Moment hierarchy for the spin-2 Heisenberg model on the honeycomb lattice

Spins 2 sit on the infinite honeycomb lattice. Its 2D cell has two sites (A1, A2), and A2(−1,0) is A2 shifted by (−1,0) cells. Each cell's three bonds are equivalent, with J = 1: A1–A2, A1–A2(−1,0), A1–A2(0,−1).
H = Σ J Sᵢ·Sⱼ counts each bond once, with ħ = 1. Bound the ground-state energy per site, e.

Bounds and proved ranges are rounded outwards (lower ends down, upper ends up), and a tiny safety margin can shift even round values. Gaps and percentages come from the printed numbers.

Let c be the mean of ⟨S·S⟩ over the bonds. Then e = 1.5 c. Squares give a first bound. Their four-spin terms cancel by S×S = iS, and an unbonded pair is given its extreme S·S.
Let S be A1's spin, and L the sum over A2, A2(−1,0), A2(0,−1). For U = −7S − 2L + iS×L and V = 14 + S·L,
  0 ≤ U†·U + V² = 490 + 65S·L + 10L².
On average S·L = 3c and L² ≤ 42, so 195c ≥ −910.
Multiplying by 0.007692 gives e ≥ −6.99972 + R, with the remainder R = 0.00006 c. Since c ≥ −6, R ≥ −0.00036. So e ≥ −7.0001.

Any state bounds e from above. These repeat a unit along the given cell vectors, perhaps with commuting or disjoint gates on top, so that interval arithmetic can evaluate them on the infinite lattice.
optimized unit | repeated by | e ≤
two unentangled spins | (1,0) (0,1) | −6 + 10⁻⁶
two spins with 3 commuting gates exp(−iθSᶻSᶻ), one a bond, in local axes | (1,0) (0,1) | −6.5202
one 6-site cluster | (1,1) (1,−2) | −6.3903
one 6-site cluster joined by three 2-site gates | (1,1) (1,−2) | −6.6171

The matrix ⟨P†Q⟩ over any list of operators is positive semidefinite in every state. A ground state averaged over symmetries keeps its energy, so entries can be equated under translations and 12 point operations, and many vanish or coincide by spin symmetries and time reversal. Optimizing over the remaining entries, or moments, is a semidefinite program, whose dual certificate is verified in interval arithmetic. The list is centred on A1, with 1 included, and reach is the sum of an operator's sites' distances from the centre, in bonds. For example, with A1, A2, A2(−1,0) as sites 0 to 2, the matrix's real part, summed over components, includes
P \ Q | S₀ | S₁ | S₂ | iS₀×S₁ | iS₀×S₂
S₀ | 6 | c | c | −c | −c
S₁ | c | 6 | ⟨S₁·S₂⟩ | c | 0
S₂ | c | ⟨S₁·S₂⟩ | 6 | 0 | c
iS₀×S₁ | −c | c | 0 | 36 − c − ⟨(S₀·S₁)²⟩ | 6⟨S₁·S₂⟩ − Re⟨(S₀·S₁)(S₀·S₂)⟩
iS₀×S₂ | −c | 0 | c | 6⟨S₁·S₂⟩ − Re⟨(S₀·S₁)(S₀·S₂)⟩ | 36 − c − ⟨(S₀·S₂)²⟩

rung | operators added (how many) | moments | e ≥ | relative gap to −6.6171 | seconds
1 | Sᵢ to reach 1 (4) | 2 | −9.0001 | 36% | <0.1
2 | Sᵢ to reach 8 (109) | 60 | −9.0001 | 36% | 0.1
3 | Sᵢ·Sⱼ on bonds to reach 15 (144) | 160 | −9.0001 | 36% | 0.3
4 | Sᵢ×Sⱼ on bonds to reach 11 (81) | 270 | −6.7355 | 1.8% | 0.9
5 | rank-2 SᵢSⱼ on bonds to reach 15 (144) | 356 | −6.7355 | 1.8% | 2
6 | products of spins two steps apart to reach 6 (162) | 919 | −6.7067 | 1.4% | 4
7 | three-spin products to reach 5 (48) | 1179 | −6.6773 | 0.91% | 7
8 | Sᵢ×Sⱼ on bonds to reach 15 (144); products of spins two steps apart to reach 10 (405); three-spin products to reach 8 (132) | 1984 | −6.6730 | 0.84% | 26
Rank 2 is the symmetric traceless part of the tensor product, and pairs two steps apart get all three products. Three-spin products live on connected triples, as Sᵢ(Sⱼ·Sₖ) and Sᵢ·(Sⱼ×Sₖ). The levels of a three-arm star require 3c ≥ −14, but rungs 1, 2 and 3 have −18.000, −18.000 and −18.000. Rung 4 has −13.471. Here and below, a list inherits the bound of any list that it contains, where that is higher than its own solve gave.

Starting from rung 7's −6.6773, each group of operators is either dropped or extended by one shell, and the extensions' gains were used to choose rung 8:
operators | e ≥ if dropped | next reach (how many) | moments | e ≥ if extended
Sᵢ | −6.7473 | not run | – | –
Sᵢ·Sⱼ on bonds | −6.6864 | not run | – | –
Sᵢ×Sⱼ on bonds | −6.7265 | 13 (111) | 1179 | −6.6767
rank-2 SᵢSⱼ on bonds | −6.6773 | not run | – | –
products of spins two steps apart | −6.6945 | 8 (270) | 1383 | −6.6762
three-spin products | −6.7067 | 6 (96) | 1406 | −6.6763
Dropping Sᵢ costs most, 0.07 or 116% of that rung's gap.

Rung 8 raises the −7.0001 worked out above to −6.6730, with a separate certificate that isn't printed. So −6.6730 ≤ e ≤ −6.6171, which is 0.6171 to 0.6730 below the unentangled state's −6. Quantum Monte Carlo on 968 sites at temperature 1/20 gives an uncertified −6.6477 ± 0.0011, 45% of the way from the lower bound to the upper. Minimizing and maximizing a mean under rung 7 and e ≤ −6.6171 bounds it too.
symmetry-averaged mean | rung 8, uncertified | proved range
S·S on A1–A1(1,0) (2 steps) | 3.642 | 3.333 to 3.852
S·S on A1–A2(1,−1) (3 steps) | −3.565 | −3.931 to −3.099
S·S on A1–A2(1,0) (3 steps) | −3.463 | −3.840 to −2.943
S·S on A1–A1(1,1) (4 steps) | 3.402 | 2.820 to 3.772 (valid, but the solve stopped short)
S·S on A1–A1(2,0) (4 steps) | 3.364 | 2.671 to 3.774